Lower bounds from smaller clusters, for p K⁺ p̄ K⁻

Four point charges move in continuous three-dimensional space, with H = Σ pᵢ²/2mᵢ + Σᵢ<ⱼ qᵢqⱼ/rᵢⱼ and ħ = 1. Particles 1 to 4 are p, p̄, K⁺, K⁻, with charges +1, −1, +1, −1 and masses 8.88, 8.88, 4.672, 4.672 in muon masses, so that energies are in muonic hartree. Only Coulomb forces act, and nothing decays. E is the bottom of the spectrum, at zero total momentum. Labels such as 12 name groups of particles. Bound E by splitting H.

Bounds are rounded outwards (lower ones down, upper ones up), with each ν in the sums over pairs rounded down. Gaps, and percentages of them, come from the printed numbers.

If H is split into pieces, E is at least the sum of their ground energies. An attraction −g/r with kinetic energy νk²/2, where the momentum k is conjugate to the separation, has the ground energy −g²/(2ν). An isolated pair has ν = 1/mᵢ + 1/mⱼ:
attracting pairs | g | ν | energy alone
12 | 1 | 1/8.88 + 1/8.88 | −2.22
14, 23 | 1 | 1/8.88 + 1/4.672 | −1.531
34 | 1 | 1/4.672 + 1/4.672 | −1.168

Drop the repulsions (13, 24) and divide each particle's kinetic energy equally among its attractions. Rounded down, the pairs get ν₁₂ = 0.1126; ν₁₄ = ν₂₃ = 0.1633; ν₃₄ = 0.2140, so E ≥ −½[1/0.1126 + 2 × 1/0.1633 + 1/0.2140] ≥ −12.901. Better, particle 1 gives 0.73 to 12 and 0.27 to 14; 2 gives 0.73 to 12 and 0.27 to 23; 3 gives 0.62 to 23 and 0.38 to 34; 4 gives 0.62 to 14 and 0.38 to 34. Then ν₁₂ = 0.1644; ν₁₄ = ν₂₃ = 0.1631; ν₃₄ = 0.1626, and E ≥ −½[1/0.1644 + 2 × 1/0.1631 + 1/0.1626] ≥ −12.248.

At zero total momentum p₁ can be eliminated, and any combination Σcₙpₙ with cⱼ − cᵢ = 1 (and c₁ = 0) is conjugate to the separation of i and j. A semidefinite program picks
k₁₂ = p₂ + 0.605p₃ + 0.395p₄, ν₁₂ = 0.1908
k₁₄ = 0.257p₂ + 0.432p₃ + p₄, ν₁₄ = 0.236
k₂₃ = −0.257p₂ + 0.743p₃ + 0.175p₄, ν₂₃ = 0.236
k₃₄ = −0.108p₂ − 0.554p₃ + 0.446p₄, ν₃₄ = 0.266
To three decimals, Σνk² is 0.225p₂² + 0.326p₃² + 0.326p₄² + 0.225p₂·p₃ + 0.225p₂·p₄ + 0.225p₃·p₄, and twice the kinetic energy is 0.225p₂² + 0.327p₃² + 0.327p₄² + 0.225p₂·p₃ + 0.225p₂·p₄ + 0.225p₃·p₄. Unrounded, the latter minus the former is positive semidefinite. So E ≥ −½[1/0.1908 + 2 × 1/0.236 + 1/0.266] ≥ −8.738.

A triple can also keep part of a repulsion. Each takes a positive part of the kinetic form, which fixes its three ν (rounded here, with their shares of the isolated values; the rest of each is spent in triples that lack that pair). Its energy is at least inf (hφ)/φ for its Hamiltonian h and any φ > 0 (Barta). Here log φ is a polynomial of 255 terms in compactified distances, and Bernstein expansions verify the infimum. With optimized shares:
124 (and likewise 123): potential −0.5/r₁₂ − 0.66/r₁₄ + 0.63/r₂₄, with ν₁₂ = 0.1115 (50%), ν₁₄ = 0.1812 (55%), ν₂₄ = 0.0400 (12%). Its pair 14 alone would have −1.202, and the triple is above −1.2108.
234 (and likewise 134): potential −0.34/r₂₃ − 0.5/r₃₄ + 0.37/r₂₄, with ν₂₃ = 0.1297 (40%), ν₃₄ = 0.1994 (47%), ν₂₄ = 0.0171 (5.2%). Its pair 34 alone would have −0.6269, and the triple is above −0.6662.
So E ≥ −2 × 1.2108 − 2 × 0.6662 ≥ −3.754.

Alternatively, keep all six forces. At each distance R of its nuclei, a hydrogen molecule's electrons lie above the clamped curve W(R), which includes 1/R and is bounded below separately. Let −ε(s) be the resulting lower bound on the nuclear motion sk²/2 + W, so that ε(0) = 1.1746. Let 2 and 4 play the molecule's electrons, with an inverse mass of at least a = 0.1126, and keep only the relative motion of 1 and 3, whose inverse masses, rounded down, add up to ν = 0.3266. Scaling gives s = ν/a ≥ 2.9, and E ≥ −ε/a = −1.0118/0.1126 ≥ −8.986. Better, give a share θ of the whole potential to this molecule, with a = 0.1126, and the rest to a second, of opposite charges, in which 1 and 3 play the electrons, with inverse mass b = 0.1126. What is left lets the nuclei vibrate with s = (0.3266 − 2b)/a ≥ 0.9 and (0.3266 − 2a)/b ≥ 0.9. So E ≥ −1.0118θ²/a − 1.0118(1 − θ)²/b, whose maximum, near θ = 0.500, is at least −4.493. The value ε = 1.0118 isn't set by the well, but is all that is proved about W beyond R = 170.

From above, 200 correlated Gaussians give E ≤ −3.396, in ball arithmetic. Relative to that energy:
pieces | E ≥ | gap | seconds
pairs, equal shares | −12.901 | 280% | –
pairs, tuned shares | −12.248 | 261% | –
pairs, mixed momenta | −8.738 | 157% | 0.03
triples | −3.754 | 11% | 58
one hydrogen molecule | −8.986 | 165% | –
two hydrogen molecules | −4.493 | 32% | –
Thus −3.754 ≤ E ≤ −3.396, from the row for triples. Triples close 93% of the gap that pairs leave.

The rest is uncertified. The triples' own trial energies add up to −3.731, so up to about 6.4% of their gap comes from bounding them, and the rest from the splitting. With the repulsions dropped, the best triples would give about −8.51. In the Gaussian state the repulsion is 1.86 (13, 24), or 35% of the pairs' gap of 5.342. Each triple's mean in that state exceeds its bound. The last column is the loss, relative to |E|, of the best splitting without that triple and its copies.
triple | mean | excess, over all copies | loss without it
124 (×2) | −1.1099 | 0.2018 | 57%
234 (×2) | −0.5884 | 0.1556 | 34%

The relaxations' optimal ⟨1/r⟩, beside the Gaussian state's:
pairs | coupling | pairs' optimum | triples' optimum | Gaussians
12 | −1 | 5.24 | 3.4 | 4.16
13, 24 | +1 | dropped | 1.3 | 0.931
14, 23 | −1 | 4.24 | 2.3 | 1.13
34 | −1 | 3.76 | 2.1 | 2.24